Boundary terms in a cluster bound for the Hubbard model on the rectangular lattice at n = 1/2

Spin-½ electrons move on an infinite two-dimensional lattice. The bond vectors, in the lattice basis, are of two types:
  α (chains): (1,0), with t = 1
  β (between chains): (0,1), with t = 0.7
Each site has four bonds.

  H = −Σ_bonds t T_ij + Σ_sites U d_i,

with T_ij = Σ_σ (c†_iσ c_jσ + h.c.), n_i = n_i↑ + n_i↓ and d_i = n_i↑ n_i↓. Here U = 2. There are n = 1/2 electrons per site, and e is the ground-state energy per site.

Take the cluster 01 02 10 11 12 21, with sites numbered 1 to 6 in that order. Sites are named by position, so 10 is the site at (1,0). Which equalities between the means of equivalent operators raise its lower bound on e most, starting from equal weights?

Bounds are rounded outwards (lower ones down, upper ones up). Gaps and percentages come from the printed numbers.

Averaging a ground state over the lattice's symmetries keeps its energy and gives equivalent terms equal means. So if a cluster operator h has the same total coefficient, for each type of term, as one cell of H − μ Σ n_i, then e − 0.5μ = ⟨h⟩, which is at least the lowest level λ of h over all sectors of particle number and Sᶻ. Each bound has its own best μ, and a cluster's means refer to a mixture of the lowest states of h with the right density. The cluster has the bonds α 14 25 46, β 12 34 45. Equal weights give
  h = −(1/3)(T_14 + T_25 + T_46) − (7/30)(T_12 + T_34 + T_45) + (1/3)(d_1 + d_2 + d_3 + d_4 + d_5 + d_6) − μ[(1/6)(n_1 + n_2 + n_3 + n_4 + n_5 + n_6)],
and e ≥ −1.4612 at μ ≈ −1.33. The largest sector has 400 states. Some of the means that should agree are (uncertified)
  d_1 0.030, d_2 0.048, d_3 0.006, d_4 0.140, d_5 0.040, d_6 0.021;
  T_14 1.003, T_25 1.085, T_46 1.061;
  T_12 0.740, T_34 0.783, T_45 0.648;
  n_1 0.416, n_2 0.618, n_3 0.230, n_4 0.806, n_5 0.507, n_6 0.423.

Upper bounds come from trial states. Uncorrelated sites, filled at random so as to minimize just the on-site terms, have energy 0. A Hartree–Fock state with no appreciable local spins and about equal densities on all sites gives e ≤ −1.0020. Separate strips holding 7/8 of the bonds, in matrix-product states of bond dimension 50, give e ≤ −0.9175. A gap is the distance from a lower bound to −1.0020, relative to the energy 1.0020 gained over the uncorrelated sites.

If operators F and G are equivalent in the lattice, a multiple of F − G may be added to h, and the best one forces ⟨F⟩ = ⟨G⟩. We write X_ij = Σ_σ (c†_iσ c_jσ + h.c.) n_i,−σ, Y_ij = Σ_σ (c†_iσ c_jσ + h.c.)(n_i,−σ − n_j,−σ)² and R_kij = c†_k↑ c†_k↓ (c_i↓ c_j↑ + c_j↓ c_i↑) + h.c. For the five types of operator whose means disagree most, among simple ones on up to three orbitals, imposing just the most violated relation gives
  n_4 T_25 − n_3 T_46, with mean 0.671: e ≥ −1.3981;
  T_15 − T_56, with mean 0.670: e ≥ −1.4101;
  n_4 − n_3, with mean 0.576: e ≥ −1.4035;
  n_4 T_15 − n_4 T_56, with mean 0.518: e ≥ −1.4167;
  n_2 n_4 − n_3 n_6, with mean 0.422: e ≥ −1.3939.
Each step below makes such trials and keeps the best, reoptimizing all coefficients. An arrow is a translation, and ~ another symmetry.
step | F | G | their sites | ⟨F⟩, ⟨G⟩ before | both after | lower bound | its rise as a share of the starting gap
1 | n_2 n_4 | n_3 n_6 | 02 11 ~ 10 21 | 0.462, 0.040 | 0.239 | −1.3939 | 15%
2 | T_15 | T_56 | 01 12 ~ 12 21 | 0.873, 0.174 | 0.575 | −1.3598 | 7.4%
3 | n_4 | n_1 | 11 → 01 | 0.713, 0.313 | 0.588 | −1.3262 | 7.3%
4 | X_41 | X_64 | 11 01 → 21 11 | 0.302, 0.147 | 0.230 | −1.3209 | 1.2%
5 | n_4 | n_3 | 11 → 10 | 0.583, 0.384 | 0.528 | −1.3141 | 1.5%
6 | n_1 T_34 | n_6 T_45 | 01 10 11 ~ 21 11 12 | 0.325, 0.168 | 0.204 | −1.3084 | 1.2%
7 | Y_15 | Y_13 | 01 12 ~ 01 10 | 0.258, 0.150 | 0.228 | −1.3067 | 0.4%
8 | X_21 | X_34 | 02 01 ~ 10 11 | 0.160, 0.088 | 0.121 | −1.3050 | 0.4%
9 | n_5 T_14 | n_3 T_14 | 12 01 11 ~ 10 01 11 | 0.439, 0.339 | 0.372 | −1.3039 | 0.2%
10 | X_46 | X_25 | 11 21 → 02 12 | 0.227, 0.152 | 0.201 | −1.3010 | 0.6%
11 | R_312 | R_234 | 10 01 02 ~ 02 10 11 | 0.015, −0.049 | −0.022 | −1.2988 | 0.5%
12 | T_25 | T_14 | 02 12 → 01 11 | 0.951, 0.875 | 0.914 | −1.2975 | 0.3%

Steps 1, 2, 4, 6, 7, 8, 9, 10 and 11 bring in operators that h did not contain. Rounded to three decimals, the final certificate, at μ = −0.93, adds to h
  0.072(n_2 n_4 − n_3 n_6) + 0.096(T_15 − T_56) + 0.166(n_4 − n_1) + 0.109(X_41 − X_64) + 0.056(n_4 − n_3) + 0.075(n_1 T_34 − n_6 T_45) + 0.03(Y_15 − Y_13) + 0.071(X_21 − X_34) + 0.021(n_5 T_14 − n_3 T_14) + 0.081(X_46 − X_25) + 0.064(R_312 − R_234) + 0.035(T_25 − T_14).
With 0, 1, 2, … electrons the lowest levels are about 0.00, −0.47, −0.832, −0.832, −0.833, −0.814, −0.71, −0.48, −0.18, 0.46, 1.22, 2.52, 3.86. The proved minimum gives e ≥ −0.8329 − 0.93 × 0.5 = −1.2979. A separate certificate, not shown, has less rounded coefficients, and its own minimum over all particle numbers gives −1.2975.

Optimizing the weights of H's terms imposes 14 relations and gives −1.3319. Whole families, with S_i the spin at i, P_ij = c†_i↑ c†_i↓ c_j↓ c_j↑ + h.c. and S_ij = ½ c†_i σ c_j + h.c. (σ being the Pauli matrices), add to that:
family | more relations | lower bound | share of that gap closed
+ T_ij | 4 | −1.2858 | 14%
+ n_k T_ij | 34 | −1.2861 | 14%
+ R_kij | 34 | −1.2889 | 13%
+ S_k·S_ij | 34 | −1.2955 | 11%
+ Y_ij | 8 | −1.2990 | 10%
+ X_ij | 23 | −1.3004 | 10%
+ n_k S_i·S_j | 34 | −1.3006 | 9.5%
+ S_i·S_j | 8 | −1.3052 | 8.1%
+ d_k T_ij | 34 | −1.3074 | 7.4%
+ P_ij | 8 | −1.3110 | 6.3%
+ n_i n_j | 8 | −1.3159 | 4.8%
+ n_i d_j | 23 | −1.3224 | 2.9%
+ n_k n_i n_j | 10 | −1.3234 | 2.6%
+ d_k S_i·S_j | 34 | −1.3316 | 0.1%
+ d_i d_j | 8 | −1.3316 | 0.1%
+ the families on up to two orbitals together | 90 | −1.2821 | 15%
The first eight families' largest mismatches at the optimized weights are T_36 0.938 against T_24 0.396; n_1 T_36 0.403 against n_6 T_13 0.062; R_346 0.162 against R_425 0.055; S_1·S_34 −0.077 against S_1·S_45 −0.181; Y_15 0.410 against Y_56 0.153; X_51 0.212 against X_13 0.089; n_1 S_5·S_6 0.010 against n_6 S_1·S_5 −0.035; S_5·S_6 −0.004 against S_1·S_5 −0.103.
The last row took 9 s from a warm start, and the twelve chosen relations reach 91% of its gain over their starting point.

The gap 0.2801 of the best bound splits among the terms of H by the difference of their uncertified means:
term | coefficient per site | mean in the bound | in the best trial state | part of the gap
d_i | 2 | 0.0418 | 0.0625 | 0.041
T_ij on α bonds | −1 | 0.9353 | 0.7254 | 0.210
T_ij on β bonds | −0.7 | 0.6149 | 0.5738 | 0.029

Result: −1.2821 ≤ e ≤ −1.0020, a gap of 28%. The lower bound comes from adding the families on up to two orbitals together, by a separate certificate that is not shown.